# Anderson's bound from overlapping clusters, with boundary terms: 9 electrons in 7 orbitals of the vinoxy radical with its H4–C1–C2–O dihedral at 0°

The vinoxy radical (C₂H₃O, SMILES [CH2]C=O, with its heavy atoms numbered from the left), with its H4–C1–C2–O dihedral at 0°. Bond lengths in Å: C1–C2 1.41; C2–O 1.23; C1–H5 1.08. We keep 9 electrons in 7 atom-centred combinations of ROHF/def2-SVP orbitals of the doublet, and freeze the other 14. They are 1 = sp(O), 2 = sp(C1→H5), 3 = s(H5), 4 = p(C2), 5 = p(O), 6 = p′(O), 7 = p(C1). Only the Coulomb integrals (pp|qq) and the larger exchange integrals (pq|pq) are kept, and the mean field of the others is included in h. Off-diagonal elements of h that are smaller than 40 millihartree are dropped.

H = Σ h_pq E_pq + ½ Σ (pq|rs) (E_pq E_rs − δ_qr E_ps), where E_pq = a†_p↑ a_q↑ + a†_p↓ a_q↓. It is defined by these rounded integrals, in units of 10 millihartree, with h_pq = h_qp and (pq|rs) = (qp|rs) = (rs|pq). Any others are zero.
h11 = −469, h22 = −285, h33 = −222, h44 = −300, h55 = −439, h66 = −435, h77 = −269, h23 = −41, h45 = −17, h47 = −14
(11|11) = 88, (11|22) = 19, (11|33) = 14, (11|44) = 32, (11|55) = 73, (11|66) = 71, (11|77) = 20, (22|22) = 82, (22|33) = 51, (22|44) = 31, (22|55) = 20, (22|66) = 21, (22|77) = 59, (33|33) = 81, (33|44) = 22, (33|55) = 16, (33|66) = 16, (33|77) = 38, (44|44) = 64, (44|55) = 37, (44|66) = 37, (44|77) = 32, (55|55) = 80, (55|66) = 70, (55|77) = 22, (66|66) = 76, (66|77) = 22, (77|77) = 58
(15|15) = 11, (16|16) = 10, (27|27) = 6, (56|56) = 4

Proved bounds are rounded outwards, and the gaps between them come from the printed numbers. Means, estimates and other approximate numbers below are rounded one at a time, so a list of them can miss its exact total in the last digit, and one that shows as zero may just be small. The bounds and gains that are used to compare choices come from unrounded coefficients, so a proof with rounded ones can differ from them. Choices that are combined are tuned again together, so their gains do not simply add.

The aim is to bound the lowest energy E of 9 electrons from below. If H is a sum of terms H_c on small clusters, and each has the lowest level e_c, then every H_c − e_c is a sum of squares, and E ≥ Σ e_c. Let z1 = E_11 − 1 be the excess of electrons in orbital 1, S1 its spin, T12 = E_12 + E_21 a hop and P12 = (E_12² + E_21²)/2 a pair hop, and so on.

## A trial state

For an upper bound use a Gutzwiller state ψ. Start from the determinant with these molecular orbitals, given as unnormalized combinations of orbitals 1 to 7:
two electrons in each of (1, 0, 0, 0, 0, 0, 0), (0, 20, 17, 0, 0, 0, 0), (0, 0, 0, 5, 10, 0, 4) and (0, 0, 0, 0, 0, 1, 0)
one up electron in (0, 0, 0, 5, −11, 0, 20)
Expand it in occupations of the original orbitals, and multiply each term by g_p for every doubly occupied p, with g = (0.7, 0.85, 0.85, 1, 0.4, 0.7, 0.4).
Summing exactly over its determinants gives ⟨z⟩ ≈ (1.00, 0.14, −0.14, −0.17, 0.24, 1.00, −0.07) and E ≤ −2036.05.

## Making H short-ranged

Choose a few clusters so that every hop and exchange integral lies in one, preferring those whose couplings are strong and share an orbital: A = {1, 4, 5}, B = {1, 5, 6}, C = {2, 3, 7}, D = {2, 4, 7} and F = {4, 5, 7}. We allow at most five clusters of three orbitals, and stop sooner if an extra one would add little in that respect.
In terms of the z, H has the constant −1711.5, the linear terms −206.5 z1 − 46 z2 − 24.5 z3 − 77 z4 − 168.5 z5 − 167 z6 − 50 z7, and the repulsion ½ Σ J_pq z_p z_q, with J_pq = (pp|qq) − ½ (pq|pq) for p ≠ q and J_pp = (pp|pp). An exchange integral also contributes (pq|pq)(P_pq − 2 S_p·S_q). The repulsion reaches beyond the clusters, so split it into a part that fits inside them and a long-ranged part W(z) that is a sum of squares when the charges add up to zero. The more is kept inside, the less is lost with W. Tuned numerically for clusters that share each term equally, and rounded, the part inside is
−11.8 z1² + z2² + 15.8 z4² + 7 z5² + 1.2 z6² + 17.6 z7² − 9.5 z1 z4 − 11.8 z1 z5 − 4.1 z1 z6 − 29.3 z2 z3 + 6.7 z2 z4 + 16.9 z2 z7 − 5 z4 z5 + 9.6 z4 z7 + 6.9 z5 z6 − 2.1 z5 z7
Exact elimination shows that the rest, W, is nonnegative for charges that add up to zero. So W(z − m) ≥ 0 for m = (1, 0.1, −0.1, −0.2, 0.3, 1, −0.1), which is near ⟨z⟩ and has the same sum as z. Dropping that square leaves W(z) − W(z − m), which has at most a constant and terms that are linear in z. Since Σ z = 2, we can also take a tuned chemical potential μ = −8.6 from every linear term and put it in the constant, which matters because the number of electrons in a cluster is not fixed. Then
H ≥ −1915.622 − 2.21 z1 − 0.2 z2 + 10.63 z3 + 14.21 z4 − 10.11 z5 − 5.47 z6 + 1.18 z7 − 11.8 z1² + z2² + 15.8 z4² + 7 z5² + 1.2 z6² + 17.6 z7² − 9.5 z1 z4 − 11.8 z1 z5 − 4.1 z1 z6 − 29.3 z2 z3 + 6.7 z2 z4 + 16.9 z2 z7 − 5 z4 z5 + 9.6 z4 z7 + 6.9 z5 z6 − 2.1 z5 z7 − 22 S1·S5 + 11 P15 − 20 S1·S6 + 10 P16 − 41 T23 − 12 S2·S7 + 6 P27 − 17 T45 − 14 T47 − 8 S5·S6 + 4 P56

## Equal shares

Divide each term about equally among the clusters that contain it:
HA = −1.1 z1 + 4.7 z4 − 3.4 z5 − 5.9 z1² + 5.3 z4² + 2.3 z5² − 9.5 z1 z4 − 5.9 z1 z5 − 11 S1·S5 + 5.5 P15 − 2.5 z4 z5 − 8.5 T45
HB = −1.11 z1 − 3.4 z5 − 5.47 z6 − 5.9 z1² + 2.3 z5² + 1.2 z6² − 5.9 z1 z5 − 11 S1·S5 + 5.5 P15 − 4.1 z1 z6 − 20 S1·S6 + 10 P16 + 6.9 z5 z6 − 8 S5·S6 + 4 P56
HC = −0.1 z2 + 10.63 z3 + 0.4 z7 + 0.5 z2² + 5.9 z7² − 29.3 z2 z3 − 41 T23 + 8.4 z2 z7 − 6 S2·S7 + 3 P27
HD = −0.1 z2 + 4.7 z4 + 0.4 z7 + 0.5 z2² + 5.3 z4² + 5.9 z7² + 6.7 z2 z4 + 8.5 z2 z7 − 6 S2·S7 + 3 P27 + 4.8 z4 z7 − 7 T47
HF = 4.81 z4 − 3.31 z5 + 0.38 z7 + 5.2 z4² + 2.4 z5² + 5.8 z7² − 2.5 z4 z5 − 8.5 T45 + 4.8 z4 z7 − 7 T47 − 2.1 z5 z7

| cluster | lowest level, rounded down, with its three best numbers of electrons |
| --- | --- |
| A | −20.06 with 2 (singlet); −20.11 with 4 (singlet); −19.55 with 5 (doublet) |
| B | −15.36 with 4 (singlet); −15.38 with 5 (doublet); −15.48 with 6 (singlet) |
| C | −64.59 with 2 (singlet); −68.98 with 3 (doublet); −62.21 with 4 (singlet) |
| D | −11.81 with 2 (singlet); −11.85 with 3 (doublet); −10.98 with 4 (singlet) |
| F | −14.75 with 2 (singlet); −17.99 with 3 (doublet); −17.97 with 4 (singlet) |

So E ≥ −1915.622 − 20.11 − 15.48 − 68.98 − 11.85 − 17.99 = −2050.032.

## Where the clusters disagree

The bound can be low because we dropped a square, or because the separate ground states of the clusters fail to fit together into one state of all the electrons. To fit, they must at least agree about the orbitals that they share. We compare seven types of operator on those orbitals: charges, squared charges, products of charges, hops, spin couplings, pair hops and hops times charges, by which we mean (z_p + z_q) T_pq. Here are the means in those ground states, for up to three operators of each type, on which they differ most.

| operator | in each cluster | in ψ |
| --- | --- | --- |
| z2 | 0.09 in C, 0.83 in D | 0.14 |
| z4 | −0.13 in A, −0.50 in D, −0.20 in F | −0.17 |
| z5 | 0.13 in A, 1.00 in B, 0.18 in F | 0.24 |
| z2² | 0.42 in C, 1.00 in D | 0.43 |
| z5² | 0.38 in A, 1.00 in B, 0.33 in F | 0.32 |
| z7² | 0.00 in C, 0.47 in D, 0.26 in F | 0.15 |
| z1 z5 | 0.13 in A, 1.00 in B | 0.24 |
| z2 z7 | 0.00 in C, −0.47 in D | −0.01 |
| P27 | 0.00 in C, −0.34 in D | 0.00 |
| T45 | 1.91 in A, 1.45 in F | 1.51 |
| S4·S5 | −0.46 in A, −0.28 in F | −0.36 |
| P45 | 0.36 in A, 0.22 in F | 0.19 |
| z4 z7 | 0.00 in D, −0.19 in F | −0.11 |
| T47 | 0.97 in D, 1.24 in F | 0.97 |
| S4·S7 | 0.00 in D, −0.20 in F | −0.19 |
| P47 | 0.00 in D, 0.18 in F | 0.10 |
| (z4 + z7) T47 | −0.85 in D, −0.13 in F | −0.18 |

Adding x times an operator to one cluster and taking it from another leaves the sum unchanged. To first order it raises the bound by x times the difference of the means, so it should be added where its mean is larger. But that holds only until another level of a cluster becomes its lowest, which can be almost at once, as tuning μ tends to leave two levels nearly tied. So the means are only a guide. Even operators that aren't in H can be moved.

Here is the bound when some types of operator may be moved in the best way, with μ and the split of the repulsion tuned again each time (computed, not proved). With exactly equal shares it is about −2049.85, and all the types together would give about −2037.82. To find which of them matter, add them one at a time, best first. Stop at four, or once all the rest would gain less than 1 millihartree or 8% of the remaining gap to the upper bound. Besides rounding, two things can make a proof fall short of these bounds: its tuning favours small coefficients, and leaves W a safety margin.

Alone: charges, −2045.87; squared charges, −2045.99; products of charges, −2048.31; hops, −2046.12; spin couplings, −2047.14; pair hops, −2048.51; hops times charges, −2049.33. Take the charges.

Adding next: squared charges, −2042.64; products of charges, −2043.68; hops, −2043.90; spin couplings, −2044.50; pair hops, −2044.79; hops times charges, −2045.81. Take the squared charges.

Adding next: products of charges, −2040.82; hops, −2040.06; spin couplings, −2039.56; pair hops, −2041.74; hops times charges, −2042.62. Take the spin couplings.

Adding next: products of charges, −2037.94; hops, −2039.10; pair hops, −2039.09; hops times charges, −2039.53. Take the products of charges.

## A second bound

Tuned again for that choice, and rounded, the part inside is
29.7 z1² + 17.5 z2² + 25.1 z3² + 11 z4² + 20.8 z5² + 21.7 z6² + 22.9 z7² − 3 z1 z4 + 35 z1 z5 + 35.5 z1 z6 + 12.5 z2 z3 + 4.2 z2 z4 + 42.7 z2 z7 + 29.6 z3 z7 − 2.7 z4 z5 + 5 z4 z7 + 33.5 z5 z6 − 2.5 z5 z7
Exact elimination shows that the new W is also nonnegative for charges that add up to zero. With the same m, and μ = −11.9,
H ≥ −1798.931 − 134.25 z1 + 6.06 z2 + 17.73 z3 + 8.19 z4 − 88.07 z5 − 90.75 z6 + 5.12 z7 + 29.7 z1² + 17.5 z2² + 25.1 z3² + 11 z4² + 20.8 z5² + 21.7 z6² + 22.9 z7² − 3 z1 z4 + 35 z1 z5 + 35.5 z1 z6 + 12.5 z2 z3 + 4.2 z2 z4 + 42.7 z2 z7 + 29.6 z3 z7 − 2.7 z4 z5 + 5 z4 z7 + 33.5 z5 z6 − 2.5 z5 z7 − 22 S1·S5 + 11 P15 − 20 S1·S6 + 10 P16 − 41 T23 − 12 S2·S7 + 6 P27 − 17 T45 − 14 T47 − 8 S5·S6 + 4 P56

Letting the charges, squared charges, spin couplings and products of charges move, and rounding, gives
HA = −67.1 z1 + 5.5 z4 − 29.4 z5 + 14.8 z1² + 2.1 z4² + 15.4 z5² − 3 z1 z4 + 20.3 z1 z5 − 11 S1·S5 + 5.5 P15 − 7.9 z4 z5 − 8.5 T45 − 12.2 S4·S5
HB = −67.15 z1 − 48.7 z5 − 90.75 z6 + 14.9 z1² + 0.5 z5² + 21.7 z6² + 14.7 z1 z5 − 11 S1·S5 + 5.5 P15 + 35.5 z1 z6 − 20 S1·S6 + 10 P16 + 33.5 z5 z6 − 8 S5·S6 + 4 P56
HC = 4.6 z2 + 17.73 z3 − 1.6 z7 + 15.5 z2² + 25.1 z3² + 0.7 z7² + 12.5 z2 z3 − 41 T23 + 43.9 z2 z7 − 12 S2·S7 + 3 P27 + 29.6 z3 z7
HD = 1.46 z2 + 1.6 z4 + 3.4 z7 + 2 z2² + 3.2 z4² + 14.8 z7² + 4.2 z2 z4 − 1.2 z2 z7 + 3 P27 − 4.1 z4 z7 − 7 T47 − 8.2 S4·S7
HF = 1.09 z4 − 9.97 z5 + 3.32 z7 + 5.7 z4² + 4.9 z5² + 7.4 z7² + 5.2 z4 z5 − 8.5 T45 + 12.2 S4·S5 + 9.1 z4 z7 − 7 T47 + 8.2 S4·S7 − 2.5 z5 z7

| cluster | lowest level, rounded down, with its three best numbers of electrons |
| --- | --- |
| A | −55.36 with 3 (doublet); −55.36 with 4 (singlet); −55.4 with 5 (doublet) |
| B | −85.84 with 4 (singlet); −85.8 with 5 (doublet); −85.8 with 6 (singlet) |
| C | −70.16 with 2 (singlet); −70.09 with 3 (doublet); −70.08 with 4 (singlet) |
| D | 1.2 with 1 (doublet); −2.06 with 2 (singlet); −2.07 with 3 (doublet) |
| F | −19.4 with 2 (singlet); −25.8 with 3 (doublet); −25.78 with 4 (singlet) |

So E ≥ −1798.931 − 55.4 − 85.84 − 70.16 − 2.07 − 25.8 = −2038.201.

The lower bound is at most 2.16 below the upper bound. Evaluating each nonnegative part in ψ shows where that slack lies.

| part | slack |
| --- | --- |
| the dropped square W(z − m) | 0.33 |
| cluster A, above its lowest level | 0.08 |
| cluster B, above its lowest level | 0.08 |
| cluster C, above its lowest level | 0.40 |
| cluster D, above its lowest level | 1.23 |
| cluster F, above its lowest level | 0.03 |
| rounding of the total and of the rows above | 0.01 |

## Result

So, rounding outwards, −2038.21 ≤ E ≤ −2036.05 is proved for this Hamiltonian. The window is 2.16 wide (about 22 millihartree). Diagonalizing in floating point gives E ≈ −2036.42, which isn't part of the proof.

# The same method for 9 electrons in 7 orbitals of the vinoxy radical with its H4–C1–C2–O dihedral at 120°

The vinoxy radical (C₂H₃O, SMILES [CH2]C=O, with its heavy atoms numbered from the left), turned about its C1–C2 bond so that the dihedral H4–C1–C2–O is 120° (from 0°). Bond lengths in Å: C2–O 1.23; C1–H5 1.08. We keep 9 electrons in 7 atom-centred combinations of ROHF/def2-SVP orbitals of the doublet, and freeze the other 14. They are 1 = sp(O), 2 = sp(C1→H5), 3 = s(H5), 4 = p(C2), 5 = p(O), 6 = p′(O), 7 = p(C1). Only the Coulomb integrals (pp|qq) and the larger exchange integrals (pq|pq) are kept, and the mean field of the others is included in h. Off-diagonal elements of h that are smaller than 40 millihartree are dropped.

H = Σ h_pq E_pq + ½ Σ (pq|rs) (E_pq E_rs − δ_qr E_ps), where E_pq = a†_p↑ a_q↑ + a†_p↓ a_q↓. It is defined by these rounded integrals, in units of 10 millihartree, with h_pq = h_qp and (pq|rs) = (qp|rs) = (rs|pq). Any others are zero.
h11 = −473, h22 = −289, h33 = −235, h44 = −299, h55 = −442, h66 = −439, h77 = −272, h23 = −41, h24 = 10, h45 = −17, h47 = −7
(11|11) = 88, (11|22) = 20, (11|33) = 17, (11|44) = 32, (11|55) = 74, (11|66) = 71, (11|77) = 20, (22|22) = 82, (22|33) = 51, (22|44) = 31, (22|55) = 21, (22|66) = 22, (22|77) = 58, (33|33) = 81, (33|44) = 23, (33|55) = 18, (33|66) = 18, (33|77) = 37, (44|44) = 64, (44|55) = 37, (44|66) = 37, (44|77) = 31, (55|55) = 81, (55|66) = 70, (55|77) = 22, (66|66) = 76, (66|77) = 23, (77|77) = 55
(15|15) = 11, (16|16) = 10, (27|27) = 6, (56|56) = 4

The aim is to bound the lowest energy E of 9 electrons from below.

## A trial state

For an upper bound use a Gutzwiller state ψ. Start from the determinant with these molecular orbitals, given as unnormalized combinations of orbitals 1 to 7:
two electrons in each of (1, 0, 0, 0, 0, 0, 0), (0, 50, 49, −6, 2, 0, 0), (0, 0, 2, 23, 50, 0, 12) and (0, 0, 0, 0, 0, 1, 0)
one up electron in (0, 0, 1, 4, −14, 0, 50)
Expand it in occupations of the original orbitals, and multiply each term by g_p for every doubly occupied p, with g = (0.85, 0.95, 0.75, 0.95, 0.45, 0.85, 0.35).
Summing exactly over its determinants gives ⟨z⟩ ≈ (1.00, 0.11, −0.12, −0.25, 0.27, 1.00, −0.01) and E ≤ −2050.72.

## Making H short-ranged

Choose a few clusters so that every hop and exchange integral lies in one, preferring those whose couplings are strong and share an orbital: A = {1, 4, 5}, B = {1, 5, 6}, C = {2, 3, 4}, D = {2, 3, 7} and F = {2, 4, 7}. We allow at most five clusters of three orbitals, and stop sooner if an extra one would add little in that respect.
In terms of the z, H has the constant −1731.5, the linear terms −205.5 z1 − 48 z2 − 30.5 z3 − 76 z4 − 167 z5 − 167 z6 − 56.5 z7, and the repulsion ½ Σ J_pq z_p z_q, with J_pq = (pp|qq) − ½ (pq|pq) for p ≠ q and J_pp = (pp|pp). An exchange integral also contributes (pq|pq)(P_pq − 2 S_p·S_q). The repulsion reaches beyond the clusters, so split it into a part that fits inside them and a long-ranged part W(z) that is a sum of squares when the charges add up to zero. Tuned numerically for clusters that share each term equally, and rounded, the part inside is
9.5 z1² − 0.8 z2² + 14.4 z3² + 3.4 z4² + 2.9 z5² + 2.9 z6² + 8.7 z7² + 5.7 z1 z4 + 29.1 z1 z5 + 9.3 z1 z6 − 15.8 z2 z3 − 15 z2 z4 − 1.7 z2 z7 − 14.6 z3 z4 − 6.7 z3 z7 − 20.2 z4 z5 − 4.5 z4 z7 + 12.9 z5 z6
Exact elimination shows that the rest, W, is nonnegative for charges that add up to zero. So W(z − m) ≥ 0 for m = (1, 0.1, −0.1, −0.3, 0.3, 1, 0), which is near ⟨z⟩ and has the same sum as z. Dropping that square leaves W(z) − W(z − m), which has at most a constant and terms that are linear in z. Since Σ z = 2, we can also take a tuned chemical potential μ = −9 from every linear term and put it in the constant, which matters because the number of electrons in a cluster is not fixed. Then
H ≥ −1886.519 − 66.57 z1 − 2.82 z2 + 9.08 z3 − 2.86 z4 − 57.8 z5 − 25.27 z6 − 7.25 z7 + 9.5 z1² − 0.8 z2² + 14.4 z3² + 3.4 z4² + 2.9 z5² + 2.9 z6² + 8.7 z7² + 5.7 z1 z4 + 29.1 z1 z5 + 9.3 z1 z6 − 15.8 z2 z3 − 15 z2 z4 − 1.7 z2 z7 − 14.6 z3 z4 − 6.7 z3 z7 − 20.2 z4 z5 − 4.5 z4 z7 + 12.9 z5 z6 − 22 S1·S5 + 11 P15 − 20 S1·S6 + 10 P16 − 41 T23 + 10 T24 − 12 S2·S7 + 6 P27 − 17 T45 − 7 T47 − 8 S5·S6 + 4 P56

## Equal shares

Divide each term about equally among the clusters that contain it:
HA = −33.3 z1 − z4 − 28.9 z5 + 4.8 z1² + 1.1 z4² + 1.4 z5² + 5.7 z1 z4 + 14.6 z1 z5 − 11 S1·S5 + 5.5 P15 − 20.2 z4 z5 − 17 T45
HB = −33.27 z1 − 28.9 z5 − 25.27 z6 + 4.7 z1² + 1.5 z5² + 2.9 z6² + 14.5 z1 z5 − 11 S1·S5 + 5.5 P15 + 9.3 z1 z6 − 20 S1·S6 + 10 P16 + 12.9 z5 z6 − 8 S5·S6 + 4 P56
HC = −0.9 z2 + 4.5 z3 − z4 − 0.3 z2² + 7.2 z3² + 1.1 z4² − 7.9 z2 z3 − 20.5 T23 − 7.5 z2 z4 + 5 T24 − 14.6 z3 z4
HD = −0.9 z2 + 4.58 z3 − 3.6 z7 − 0.3 z2² + 7.2 z3² + 4.3 z7² − 7.9 z2 z3 − 20.5 T23 − 0.8 z2 z7 − 6 S2·S7 + 3 P27 − 6.7 z3 z7
HF = −1.02 z2 − 0.86 z4 − 3.65 z7 − 0.2 z2² + 1.2 z4² + 4.4 z7² − 7.5 z2 z4 + 5 T24 − 0.9 z2 z7 − 6 S2·S7 + 3 P27 − 4.5 z4 z7 − 7 T47

| cluster | lowest level, rounded down, with its three best numbers of electrons |
| --- | --- |
| A | −55.73 with 4 (singlet); −51.46 with 5 (doublet); −55.8 with 6 (singlet) |
| B | −41.64 with 4 (singlet); −41.64 with 5 (doublet); −41.64 with 6 (singlet) |
| C | −35.37 with 2 (singlet); −35.42 with 3 (doublet); −35.55 with 4 (singlet) |
| D | −27.54 with 2 (singlet); −34.62 with 3 (doublet); −33.61 with 4 (singlet) |
| F | −13.7 with 3 (doublet); −13.74 with 4 (singlet); −13.48 with 5 (doublet) |

So E ≥ −1886.519 − 55.8 − 41.64 − 35.55 − 34.62 − 13.74 = −2067.869.

## Where the clusters disagree

The bound can be low because we dropped a square, or because the separate ground states of the clusters fail to fit together into one state of all the electrons. The lowest levels are tied in B, so there we pick one of the ground states. Here are the means in those ground states, for up to three operators of each type, on which they differ most.

| operator | in each cluster | in ψ |
| --- | --- | --- |
| z2 | 0.00 in C, 0.09 in D, 0.74 in F | 0.11 |
| z4 | 1.00 in A, 0.93 in C, 0.11 in F | −0.25 |
| z5 | 1.00 in A, 0.00 in B | 0.27 |
| z4² | 1.00 in A, 0.93 in C, 0.37 in F | 0.39 |
| z5² | 1.00 in A, 0.00 in B | 0.38 |
| z7² | 0.00 in D, 0.40 in F | 0.04 |
| z1 z5 | 1.00 in A, 0.00 in B | 0.27 |
| z2 z3 | −0.38 in C, −0.42 in D | −0.42 |
| T23 | 1.90 in C, 1.95 in D | 1.94 |
| (z2 + z3) T23 | 0.07 in C, 0.00 in D | −0.01 |
| z2 z4 | −0.05 in C, −0.01 in F | −0.03 |
| T24 | −0.52 in C, −0.93 in F | −0.25 |
| S2·S4 | −0.02 in C, −0.11 in F | −0.01 |
| P24 | 0.02 in C, 0.06 in F | 0.01 |
| (z2 + z4) T24 | −0.30 in C, −0.46 in F | 0.02 |
| T27 | 0.00 in D, 0.93 in F | 0.00 |
| S2·S7 | 0.03 in D, −0.08 in F | 0.00 |
| P27 | 0.00 in D, 0.06 in F | 0.00 |
| (z2 + z7) T27 | 0.00 in D, 0.52 in F | 0.00 |

Here is the bound when some types of operator may be moved in the best way, with μ and the split of the repulsion tuned again each time (computed, not proved). With exactly equal shares it is about −2067.54, and all the types together would give about −2057.61.

Alone: charges, −2065.24; squared charges, −2064.47; products of charges, −2065.29; hops, −2066.19; spin couplings, −2066.77; pair hops, −2067.00; hops times charges, −2067.03. Take the squared charges.

Adding next: charges, −2061.70; products of charges, −2061.29; hops, −2062.67; spin couplings, −2063.32; pair hops, −2063.39; hops times charges, −2064.04. Take the products of charges.

Adding next: charges, −2060.33; hops, −2058.81; spin couplings, −2060.14; pair hops, −2060.27; hops times charges, −2061.19. Take the hops.

Adding next: charges, −2057.84; spin couplings, −2058.72; pair hops, −2058.61; hops times charges, −2058.70. Take the charges.

## A second bound

Tuned again for that choice, and rounded, the part inside is
31.6 z1² + 27.5 z2² + 30.9 z3² − z4² + 28.9 z5² + 29.2 z6² + 13.2 z7² − 10.9 z1 z4 + 47.1 z1 z5 + 52.4 z1 z6 + 28.1 z2 z3 − 11.3 z2 z4 + 27.4 z2 z7 − 16.4 z3 z4 + 13.3 z3 z7 − 7.5 z4 z5 − 12.3 z4 z7 + 52.3 z5 z6
Exact elimination shows that the new W is also nonnegative for charges that add up to zero. With the same m, and μ = −7.9,
H ≥ −1769.974 − 165.35 z1 − 4.08 z2 + 6.35 z3 + 5.64 z4 − 128.09 z5 − 133.89 z6 − 11.6 z7 + 31.6 z1² + 27.5 z2² + 30.9 z3² − z4² + 28.9 z5² + 29.2 z6² + 13.2 z7² − 10.9 z1 z4 + 47.1 z1 z5 + 52.4 z1 z6 + 28.1 z2 z3 − 11.3 z2 z4 + 27.4 z2 z7 − 16.4 z3 z4 + 13.3 z3 z7 − 7.5 z4 z5 − 12.3 z4 z7 + 52.3 z5 z6 − 22 S1·S5 + 11 P15 − 20 S1·S6 + 10 P16 − 41 T23 + 10 T24 − 12 S2·S7 + 6 P27 − 17 T45 − 7 T47 − 8 S5·S6 + 4 P56

Letting the squared charges, products of charges, hops and charges move, and rounding, gives
HA = −82.7 z1 + 1.9 z4 − 64 z5 + 15.8 z1² − 0.9 z4² + 28.4 z5² − 10.9 z1 z4 + 35.8 z1 z5 − 11 S1·S5 + 5.5 P15 − 7.5 z4 z5 − 17 T45
HB = −82.65 z1 − 64.09 z5 − 133.89 z6 + 15.8 z1² + 0.5 z5² + 29.2 z6² + 11.3 z1 z5 − 11 S1·S5 + 5.5 P15 + 52.4 z1 z6 − 20 S1·S6 + 10 P16 + 52.3 z5 z6 − 8 S5·S6 + 4 P56
HC = −0.6 z2 + 2.3 z3 − 0.5 z4 + 18.6 z2² + 22.4 z3² + 1.2 z4² + 25.1 z2 z3 − 22.1 T23 − 9.7 z2 z4 + 9.4 T24 − 16.4 z3 z4
HD = −2.8 z2 + 4.05 z3 − 1.6 z7 + 9.2 z2² + 8.5 z3² + 1.5 z7² + 3 z2 z3 − 18.9 T23 + 25.9 z2 z7 − 6 S2·S7 + 3 P27 + 13.3 z3 z7
HF = −0.68 z2 + 4.24 z4 − 10 z7 − 0.3 z2² − 1.3 z4² + 11.7 z7² − 1.6 z2 z4 + 0.6 T24 + 1.5 z2 z7 − 6 S2·S7 + 3 P27 − 12.3 z4 z7 − 7 T47

| cluster | lowest level, rounded down, with its three best numbers of electrons |
| --- | --- |
| A | −89.51 with 4 (singlet); −89.49 with 5 (doublet); −84.1 with 6 (singlet) |
| B | −119.07 with 4 (singlet); −119.14 with 5 (doublet); −119.13 with 6 (singlet) |
| C | −38.87 with 2 (singlet); −38.92 with 3 (doublet); −38.92 with 4 (singlet) |
| D | −31.68 with 2 (singlet); −31.69 with 3 (doublet); −31.69 with 4 (singlet) |
| F | −8.8 with 2 (singlet); −8.78 with 3 (doublet); −8.79 with 4 (singlet) |

So E ≥ −1769.974 − 89.51 − 119.14 − 38.92 − 31.69 − 8.8 = −2058.034.

The lower bound is at most 7.32 below the upper bound.

| part | slack |
| --- | --- |
| the dropped square W(z − m) | 0.31 |
| cluster A, above its lowest level | 0.80 |
| cluster B, above its lowest level | 0.06 |
| cluster C, above its lowest level | 0.75 |
| cluster D, above its lowest level | 0.51 |
| cluster F, above its lowest level | 4.88 |
| rounding of the total and of the rows above | 0.01 |

## Result

So, rounding outwards, −2058.04 ≤ E ≤ −2050.72 is proved for this Hamiltonian. The window is 7.32 wide (about 73 millihartree). Diagonalizing in floating point gives E ≈ −2051.08, which isn't part of the proof.